Bosons at fillings 2/3, 3/2 and 30 of the lowest Landau level, with V₀ = 1, V₂ = 0.2 and V₄ = 0.5

Spinless bosons on the infinite plane are confined to the lowest Landau level, with ν particles per flux quantum. A pair with relative angular momentum m costs Vₘ, with V₀ = 1, V₂ = 0.2 and V₄ = 0.5, and all others zero. We bound e, the least energy per particle, in this projected model.

Bounds are rounded outwards: lower ones down, and upper ones (the trial states' energies) up. Gaps and percentages come from the printed numbers.

The guiding centres Rⱼ have a structure factor s = ⟨|Σⱼ exp(ik·Rⱼ)|²⟩/N ≥ 0, averaged over angles and without the mean density's peak. Write x = k² and [f] = ∫s f exp(−x/2) dx. A particle has on average aₘ = 2ν − 2(−1)ᵐ + [Lₘ] ≥ 0 partners of relative angular momentum m, with Laguerre's Lₘ(x). The statistics make aₘ = 0 for odd m. With U = L₀ + 0.2L₂ + 0.5L₄ = 17/10 − (12/5)x + (8/5)x² − (1/3)x³ + (1/48)x⁴, e = ½ΣVₘaₘ = 1.7ν − 1.7 + [U]/2. Since s ≥ 0, any W ≤ U has [W] ≤ [U]. A certificate is a W whose moment the constraints bound from below. Interval arithmetic proves each inequality for all x > 0.

ν = 2/3.
W = −0.46L₁ − 0.07L₃ + 0.48L₄ = −0.05 − 1.25x + 2.67x²/2 − 1.85x³/6 + 0.48x⁴/24 ≤ U

x | 0.5 | 1 | 2 | 4.3 | 7 | 9.6 | 15
U | 0.860 | 0.588 | 0.967 | 1.584 | −1.013 | 8.151 | 255
W | −0.379 | −0.253 | 0.643 | 1.582 | −1.123 | 8.059 | 253

So [W] = 2.02 + 0.1ν + 0.48a₄, and e ≥ −17/30 + 313/300 = 143/300.

ν = 3/2.
W = −0.46L₁ − 0.07L₃ + 0.47L₄ = −0.06 − 1.21x + 2.61x²/2 − 1.81x³/6 + 0.47x⁴/24 ≤ U

x | 0.5 | 1 | 2 | 4.4 | 9 | 15
U | 0.860 | 0.588 | 0.967 | 1.530 | 3.388 | 255
W | −0.375 | −0.247 | 0.640 | 1.524 | 3.326 | 249

So [W] = 2 + 0.12ν + 0.47a₄, and e ≥ 0.85 + 1.09 = 1.94.

ν = 30. Use the same certificate.

So [W] = 2 + 0.12ν + 0.47a₄, and e ≥ 49.3 + 2.8 = 52.1.

From above, a condensate with one vortex in each cell of area 2π has e = νΣU(G²) exp(−G²/2), over all reciprocal vectors. The triangular lattice's first shells, of six each, have G² = 4π/√3 times 1, 3 and 4, where U = −1.067, 1946 and 7910. The table sums all shells, unrounded. Laughlin's 1/p state has aₘ = 0 for m < p, so its energy is at most the largest that the constraints then allow.

State | ν = 2/3 | ν = 3/2 | ν = 30
triangular vortex lattice | 1.19 | 2.66 | 53.19
square vortex lattice | 1.54 | 3.47 | 69.30
domains of Laughlin's 1/2 and a vortex lattice | 1.37 (lattice at ν = 3/4) | 3.00 (lattice at ν = 7/4) | –

Optimized lower bounds follow, first from the pair constraints up to a given m, and last with one group of them left out.

Constraints | ν = 2/3 | ν = 3/2 | ν = 30 | Time
m ≤ 4 | 0.48 | 1.95 | 52.19 | 0.02 s
m ≤ 5 | 0.48 | 1.95 | 52.19 | 0.02 s
m ≤ 7 | 0.50 | 1.97 | 52.49 | 0.02 s
m ≤ 11 | 0.50 | 1.97 | 52.49 | 0.03 s
m ≤ 15 | 0.50 | 1.97 | 52.49 | 0.05 s
m ≤ 19 | 0.50 | 1.97 | 52.49 | 0.07 s
m ≤ 19 without the statistics' zeros | 0 | 0.79 | 45.88 | –
m ≤ 19 without aₘ ≥ 0 | −0.45 | 1.03 | 51.55 | –

With gaps relative to the best trial energy:
At ν = 2/3, 0.50 ≤ e ≤ 1.19 (58%).
At ν = 3/2, 1.97 ≤ e ≤ 2.66 (26%).
At ν = 30, 52.49 ≤ e ≤ 53.19 (1.3%).

The first amplitudes at the relaxations' optima are uncertified, and 0 means under 0.0005.

m | 0 | 2 | 4 | 6
ν = 2/3: aₘ with pair constraints | 0 | 5.02 | 0 | 5.17
in the best trial state | 1.55 | 4.09 | 0 | 5.71
ν = 3/2: aₘ with pair constraints | 1.93 | 10.12 | 0 | 12.88
in the best trial state | 3.48 | 9.20 | 0 | 12.86
ν = 30: aₘ with pair constraints | 68.04 | 184.78 | 0 | 258.32
in the best trial state | 69.58 | 183.94 | 0 | 257.13